How low can the lattice energy of rigid-ion CaCeO₃ be, over all crystal structures?

Ions are modelled as classical hard spheres with central point charges: Ca²⁺ of radius 1 Å, Ce⁴⁺ of radius 0.95 Å and O²⁻ of radius 1.4 Å. Two ions that don't overlap have the energy Z_i Z_j/r, with r in Å, so the unit is e²/(4πε₀ Å), about 14.4 eV. The radii only define a model, which needn't reproduce a real compound. Bound E₀, the infimum of the Ewald energy per formula unit over all periodic arrangements with the composition CaCeO₃, at any density and with any cell.

Bounds are rounded outwards (lower ones down, upper ones up), and the separate crystals' energies up. Gaps come from the printed bounds, as does the final percentage saved, which is rounded up.

Onsager spreads each charge over its ion's surface. By Newton's theorem no pair energy changes, and the total with the self-energies Z²/(2R) is a nonnegative field energy. So E₀ ≥ −(4/1 + 16/0.95 + 12/1.4)/2 ≈ −(4 + 16.8421 + 8.5714)/2 ≥ −14.71. Shells of like sign may overlap, since that only lowers their repulsion. So the cations' shells can grow by δ if the anions' shrink by δ. The best δ solves 4/(1 + δ)² + 16/(0.95 + δ)² = 12/(1.4 − δ)², and δ = 0.37 gives E₀ ≥ −(4/1.37 + 16/1.32 + 12/1.03)/2 ≈ −(2.9197 + 12.1212 + 11.6505)/2 ≥ −13.35.

The contact distances are Ca–Ca 2, Ca–Ce 1.95, Ca–O 2.4, Ce–Ce 1.9, Ce–O 2.35, O–O 2.8, and the radius ratios are 0.71 and 0.68. Each structure type (or its antitype) below has its free parameters tuned within a range and is shrunk until ions touch. Only the nearest shells are listed.
type | O around Ca | O around Ce | touching, to 0.5% | volume (Å³) | E, at most
ilmenite (c/a = 2.51) | 6 at 2.40, 3 at 4.02 | 6 at 2.35, 3 at 4.00 | Ca–O, Ce–O | 81.5 | −11.004
tilted perovskite (c/a = 2.46) | 3 at 2.41, 6 at 3.24 | 6 at 2.35, 12 at 4.55–4.56 | Ca–O, Ce–O | 88.7 | −10.892
cubic perovskite | 12 at 3.32, 24 at 5.76 | 6 at 2.35, 24 at 5.25 | Ce–O | 104 | −10.534
BaNiO₃ (c/a = 1) | 6 at 3.33, 6 at 3.96 | 6 at 2.35, 6 at 5.25 | Ce–O | 126 | −10.138
The first is R-3 (hexagonal axes) with a = 6.080 and c/a = 2.512, Ce at (0, 0, 0.358), Ca at (0, 0, 0.143), O at (0.282, −0.001, 0.253). Separate crystals, CaO (rock salt type, −2.9126) + CeO₂ (fluorite type, −8.3118), give −11.224, which is lower.
The ilmenite type lies 2.346 above the better smearing bound. No shells overlap in it, so all of that is field energy.

More generally, replace each pair energy by a smooth h_ij(r) that is no larger beyond contact. If the matrix of Fourier transforms ĥ_ij(k) is positive semidefinite, the sum of h over all pairs and self-pairs is a sum of squares over k, so E₀ ≥ −[h_CaCa(0) + h_CeCe(0) + 3h_OO(0)]/2. A semidefinite program takes h_ij as a Gaussian-smoothed pair energy plus a polynomial in r² times a Gaussian, and interval arithmetic verifies it. Its dual is the relaxed optimum, a set of neighbour shells (uncertified, and counted only above 0.02 neighbours) that no crystal need have. Gaps are relative to the best lattice energy found.
method | O touching Ca | O touching Ce | h_CaCa(0), h_CeCe(0), h_OO(0) | lower bound | gap | seconds (per Gaussian width)
ionic radii | – | – | 4.000, 16.842, 2.857 | −14.71 | 31% | –
shifted radii | – | – | 2.920, 12.121, 3.883 | −13.35 | 19% | –
degree 3 | 5.95 | 12.5 | 2.683, 11.119, 3.495 | −12.144 | 8.2% | 1.2
degree 7 | 5.44 | 11.2 | 2.4064, 9.9420, 3.8183 | −11.902 | 6.0% | 2.3
degree 15 | 5.4 | 11 | 2.4007, 9.9141, 3.8152 | −11.881 | 5.9% | 4.7
degree 23 | 5.4 | 11 | 2.401, 9.914, 3.815 | −11.880 | 5.8% | 8.6
So −11.880 ≤ E₀ ≤ −11.224.

nearest shells | relaxed optimum | ilmenite type
Ca around Ca | 3.98 at 5.19, 3.72 at 6.26 | 3 at 3.58, 1 at 4.37
Ce around Ca | 5.97 at 3.50, 2.52 at 5.13 | 1 at 3.28, 3 at 3.95
O around Ca | 5.4 at 2.40, 5.19 at 4.18 | 6 at 2.40, 3 at 4.02
Ce around Ce | 9.45 at 3.45, 7.96 at 5.08 | 3 at 3.59, 1 at 4.34
O around Ce | 11 at 2.35, 10.6 at 4.12 | 6 at 2.35, 3 at 4.00
O around O | 10 at 2.80, 20 at 4.37 | 2 at 2.98, 1 at 3.04
Without the hard cores between like charges, the bound falls to −11.926, and the optimum has O–O pairs at 2.72.

So forming CaCeO₃ from the separate crystals above can save at most 5.9% of their lattice energy.